Freezing one spin at a time: a lower bound for a 12-site piece of the triangular lattice in the attractive Hubbard model

The sites, with one orbital each, lie on a triangular grid:

 1   2
   3   4   5   6   7
         8       9
          10  11
            12

The 17 nearest-neighbour bonds are 1–2–…–7, 10–11–12, 1–3, 2–4, 4–8, 5–8, 6–9, 7–9, 8–10, 9–11 and 10–12. The Hamiltonian is H = −t Σ hᵢⱼ + Σ εᵢnᵢ + U Σ nᵢ↑nᵢ↓, where hᵢⱼ = Σσ (c†ᵢσ cⱼσ + h.c.) hops along a bond. Here t = −1 and U = −2, so energies are in units of |t|. The site energy εᵢ is −3 on sites 6 and 10, and 0 elsewhere.

We bound E₀, the lowest energy of this finite lattice model with 12 electrons, from below using only 12×12 matrices.

Bounds are rounded outwards (lower ones down, upper ones up), unless marked “about”. Gaps and percentages come from the printed numbers.

The one-electron levels are −3.828, −3.644, −1.793, −1.591, −1, −0.720, −0.599, −0.448, 1.139, 1.528, 2.070 and 2.885, so 12 free electrons close a shell below a gap of 0.121. Minimizing the one-body part and the interaction separately gives about −37.15. From above, the best determinant found gives −32.612 and a Lanczos vector of spin 0 over 853,776 determinants gives E₀ ≤ −33.201, a correlation energy of 0.589.

Every multiplet has a state with six electrons of each spin. Write H = H↑ + H↓, where H↑ has the up spins' one-body terms and half of the interaction. The down electrons don't move in H↑ (a Falicov–Kimball model), so its minimum is found by freezing them on six sites, lowering those by 1, and filling the lowest six levels. H↓ has the same minimum. There are 924 patterns, in 352 symmetry classes, and all were bounded in interval arithmetic in 0.01 s. These are the lowest eight and the highest two. A bond is cut if just one of its ends holds a frozen electron.

frozen on | equivalent patterns | bonds cut | moving electrons there | energy ≥
{2, 3, 5, 6, 9, 10} | 2 | 12 | 4.61 | −16.8944
{2, 3, 6, 8, 9, 10} | 2 | 12 | 4.61 | −16.8926
{1, 2, 3, 4, 6, 10} | 1 | 8 | 4.64 | −16.8680
{2, 3, 4, 5, 6, 10} | 2 | 9 | 4.44 | −16.8454
{2, 3, 5, 6, 8, 10} | 1 | 10 | 4.35 | −16.8398
{2, 3, 6, 7, 10, 11} | 2 | 11 | 4.64 | −16.8377
{2, 3, 6, 7, 10, 12} | 1 | 10 | 4.58 | −16.7757
{2, 3, 6, 9, 10, 11} | 1 | 10 | 4.57 | −16.7701
{1, 2, 5, 7, 9, 12} | 4 | 11 | 3.18 | −15.3189
{1, 2, 5, 7, 8, 12} | 2 | 11 | 2.97 | −15.2472

With {2, 3, 5, 6, 9, 10} frozen, the filled levels are −4.747, −4.555, −2.221, −2.042, −2 and −1.330, and the next is −0.731. Before rounding, the filled levels add up to the table's first energy, so E₀ ≥ 2×(−16.8944) = −33.7888. That closes 85% of the distance from −37.15 to the upper bound and leaves 100% of the correlation energy.

Nothing yet makes the frozen and the moving electrons share one density, as the two spins do at Sᶻ = 0 in any multiplet. Adding Σ wᵢ(nᵢ↑ − nᵢ↓) to H↑ and subtracting it from H↓ leaves H unchanged, and keeps the halves mirror images. A moving electron now pays wᵢ and a frozen one −wᵢ. The table gives mean densities per spin and site for the pattern above, each rounded on its own, and tuned values of w, with w₁ = 0.

equivalent sites | frozen | moving | trial state | w
1 | 0 | 0.20 | 0.18 | 0
2, 3 | 1 | 0.72 | 0.66 | −0.26
4 | 0 | 0.34 | 0.47 | −0.1
5, 8 | 1/2 | 0.52 | 0.52 | −0.06
6, 10 | 1 | 0.91 | 0.92 | −0.48
7, 12 | 0 | 0.16 | 0.18 | 0.06
9, 11 | 1/2 | 0.41 | 0.39 | −0.08

lowest patterns now | bonds cut | filled levels' sum ≥ | Σw over the pattern | energy ≥
{1, 2, 4, 6, 9, 10} | 12 | −18.0824 | −1.4 | −16.6824
{2, 4, 7, 9, 10, 12} | 11 | −17.4821 | −0.8 | −16.6821
{2, 4, 6, 7, 10, 12} | 11 | −17.8790 | −1.2 | −16.6790
{2, 5, 6, 8, 9, 10} | 10 | −18.0988 | −1.42 | −16.6788
{2, 3, 5, 6, 9, 10} | 12 | −18.2976 | −1.62 | −16.6776
{2, 3, 7, 9, 10, 12} | 10 | −17.6375 | −0.96 | −16.6775

So E₀ ≥ 2×(−16.6824) = −33.3648, and the gap shrinks by 72%, to 28% of the correlation energy. For other U and electron numbers N the same steps give:

U | N | a lowest pattern at w = 0 | bonds cut | E₀ ≥ | with tuned w | E₀ ≤ (determinant)
−4 | 12 | {2, 3, 5, 6, 9, 10} | 12 | −43.479 | −42.947 | −41.373
0.5 | 12 | {1, 4, 7, 9, 11, 12} | 10 | −24.249 | −23.529 | −23.380
2 | 12 | {1, 4, 5, 7, 9, 12} | 12 | −21.789 | −19.889 | −18.812
4 | 12 | {1, 4, 5, 7, 9, 12} | 12 | −19.479 | −16.163 | −13.756
8 | 12 | {1, 4, 7, 8, 9, 12} | 12 | −16.833 | −12.024 | −9.512
16 | 12 | {2, 3, 5, 7, 8, 11} | 13 | −14.785 | −9.199 | −7.659
−2 | 6 | {4, 6, 10} | 10 | −23.079 | −22.543 | −22.358
−2 | 8 | {4, 6, 9, 10} | 11 | −27.230 | −26.654 | −26.252
−2 | 10 | {2, 3, 6, 9, 10} | 11 | −30.883 | −30.275 | −29.800
−2 | 14 | {1, 2, 3, 4, 5, 6, 10} | 7 | −36.617 | −36.286 | −35.515
−2 | 16 | {1, 2, 4, 6, 7, 8, 10, 11} | 11 | −39.124 | −38.948 | −38.271
−2 | 18 | {1, 2, 4, 6, 7, 8, 9, 10, 12} | 9 | −39.536 | −39.345 | −38.823